Slowest relaxation of a stirred mixture of 4 species

N particles react by
2A ⇌ A + B, k = 1 forward, 1 back
2A ⇌ 2B, k = 1 forward, 1 back
2A ⇌ 2C, k = 1 forward, 1 back
2A ⇌ 2D, k = 1 forward, 1 back
A + B ⇌ 2D, k = 1 forward, 1 back
2C ⇌ 2D, k = 1 forward, 1 back
C + D ⇌ 2D, k = 1 forward, 1 back
at rates k·nn′/N, or k·n(n − 1)/N for like reactants. Bound the master equation's least nonzero decay rate Δ, over all compositions, as N → ∞.

All bounds are rounded outwards (lower ones down, upper ones up). The percentage width comes from the printed bounds.

Write dp/dt = −Hp/N. Detailed balance holds at A:B:C:D = 1:1:1:1, so H is similar to a sum of positive terms hᵢⱼ, one for each pair of particles. Two particles: H = [[8,−1,−2,−2,0,−2], [−2,2,0,0,0,−2], [−2,0,2,0,0,0], [−2,0,0,4,0,−2], [0,0,0,0,1,−2], [−2,−1,0,−2,−1,8]] on AA,AB,BB,CC,CD,DD; and H = 0 on any other pair. So a pair term has norm at most 10.355.

Upper bounds. The fractions obey a′ = −7a² + 2b² + 2c² + 3d², b′ = 3a² − 2ab − 2b² + d², c′ = 2a² − 4c² − cd + 3d², d′ = 2a² + 2ab + 2c² + cd − 7d². Near an equilibrium, linear observables are eigenfunctions up to an error of order 1/√N, so each nonzero eigenvalue x of the linearized dynamics is at least Δ. Its matrix is minus the Jacobian. For example, by composition A:B:C:D,
1:1:1:1 has [[14,−4,−4,−6], [−4,6,0,−2], [−4,0,9,−5], [−6,−2,−5,13]]/4, x(4x³ − 42x² + 136x − 129) = 0, so Δ ≤ 1.6833.

Lower bounds. H² sums products of pair terms that coincide (≥ 0), share one particle (T) or are disjoint (R ≥ 0). If T + tR ≥ κH for n particles and some fixed t, averaging over the n-subsets of N particles gives T + tR(n − 3)/(N − 3) ≥ κH(N − 2)/(n − 2). For large N the left side is at most H², so Δ ≥ κ/(n − 2). For n = 3, κ is the least generalized eigenvalue away from the zero mode. On the classes of connected states on which H acts:
AAA,AAB,ABB,ACC,ACD,ADD,BBB,BCC,BCD,BDD: H = [[24,−2,−2,−2,0,−2,0,0,0,0], [−6,12,−2,0,0,−2,−6,−2,0,−2], [−6,−2,6,0,0,0,0,0,0,−2], [−6,0,0,4,0,−2,0,0,0,0], [0,0,0,0,1,−2,0,0,0,0], [−6,−2,0,−2,−1,8,0,0,0,0], [0,−2,0,0,0,0,6,0,0,0], [0,−2,0,0,0,0,0,4,0,−2], [0,0,0,0,0,0,0,0,1,−2], [0,−2,−2,0,0,0,0,−2,−1,8]], T = [[390,−48,−36,−32,0,−30,12,4,0,8], [−144,90,−8,8,0,−12,−48,−8,0,−6], [−108,−8,32,8,0,12,0,0,0,−8], [−96,8,8,8,0,8,0,0,0,0], [0,0,0,0,0,0,0,0,0,0], [−90,−12,12,8,0,10,12,4,0,4], [12,−16,0,0,0,4,24,0,0,0], [12,−8,0,0,0,4,0,0,0,0], [0,0,0,0,0,0,0,0,0,0], [24,−6,−8,0,0,4,0,0,0,2]], κ³(9κ⁶ − 240κ⁵ + 1624κ⁴ − 1264κ³ − 13456κ² + 23296κ + 1280) = 0, κ = −2.775
AAC,AAD,ABC,ABD,BBC,BBD,CCC,CCD,CDD,DDD: H = [[8,0,−1,0,−2,0,−6,0,−2,0], [0,8,0,−1,0,−2,0,−2,0,−6], [−2,0,2,0,0,0,0,0,−2,0], [0,−2,0,2,0,0,0,0,0,−6], [−2,0,0,0,2,0,0,0,0,0], [0,−2,0,0,0,2,0,0,0,0], [−2,0,0,0,0,0,12,0,−2,0], [0,−2,0,0,0,0,0,6,−2,−6], [−2,0,−1,0,0,0,−6,−2,10,−6], [0,−2,0,−1,0,0,0,−2,−2,24]], T = [[8,0,0,0,0,0,−48,0,4,12], [0,8,0,4,0,0,0,4,12,−96], [0,0,0,0,0,0,0,0,−4,12], [0,8,0,4,0,0,0,8,8,−96], [0,0,0,0,0,0,0,0,0,0], [0,0,0,0,0,0,0,0,0,0], [−16,0,0,0,0,0,96,0,−20,12], [0,4,0,4,0,0,0,26,−6,−96], [4,12,−2,4,0,0,−60,−6,52,−138], [4,−32,2,−16,0,0,12,−32,−46,390]], κ³(21κ⁶ − 594κ⁵ + 4617κ⁴ − 7776κ³ − 17584κ² + 22016κ + 1280) = 0, κ = −1.712
That proves nothing.

Lower bounds on Δ as n grows. Knabe's version uses only the n-particle gap ε and the pair term's norm, and the other columns are κ/(n − 2):
n | largest matrix | gap ε of H ≥ | Knabe (ε − 10.355)/(n − 2) | t = 0 | t = 1 | t = 100 | seconds
3 | 10 | 0.6201 | none | fails (≈ −2.8) | fails (≈ −2.8) | fails (≈ −2.8) | 0.02
4 | 19 | 1.785 | none | fails (≈ −0.83) | fails (≈ −0.83) | fails (≈ −0.83) | 0.04
5 | 28 | 3.189 | none | fails (≈ −0.34) | 0.342 | 1.654 | 0.05
7 | 60 | 6.838 | none | 0.327 | 1.08 | 1.6762 | 0.08
10 | 146 | 14.61 | 0.531 | 0.467 | 1.43 | 1.6796 | 0.2
15 | 408 | 23.13 | 0.982 | 0.553 | 1.54 | 1.6812 | 1

So 1.6812 ≤ Δ ≤ 1.6833, a width of 0.12% of the upper bound. A worst state (uncertified) at n = 15, t = 100 has mean composition 23:28:25:24%, against 25:25:25:25% for the best equilibrium above.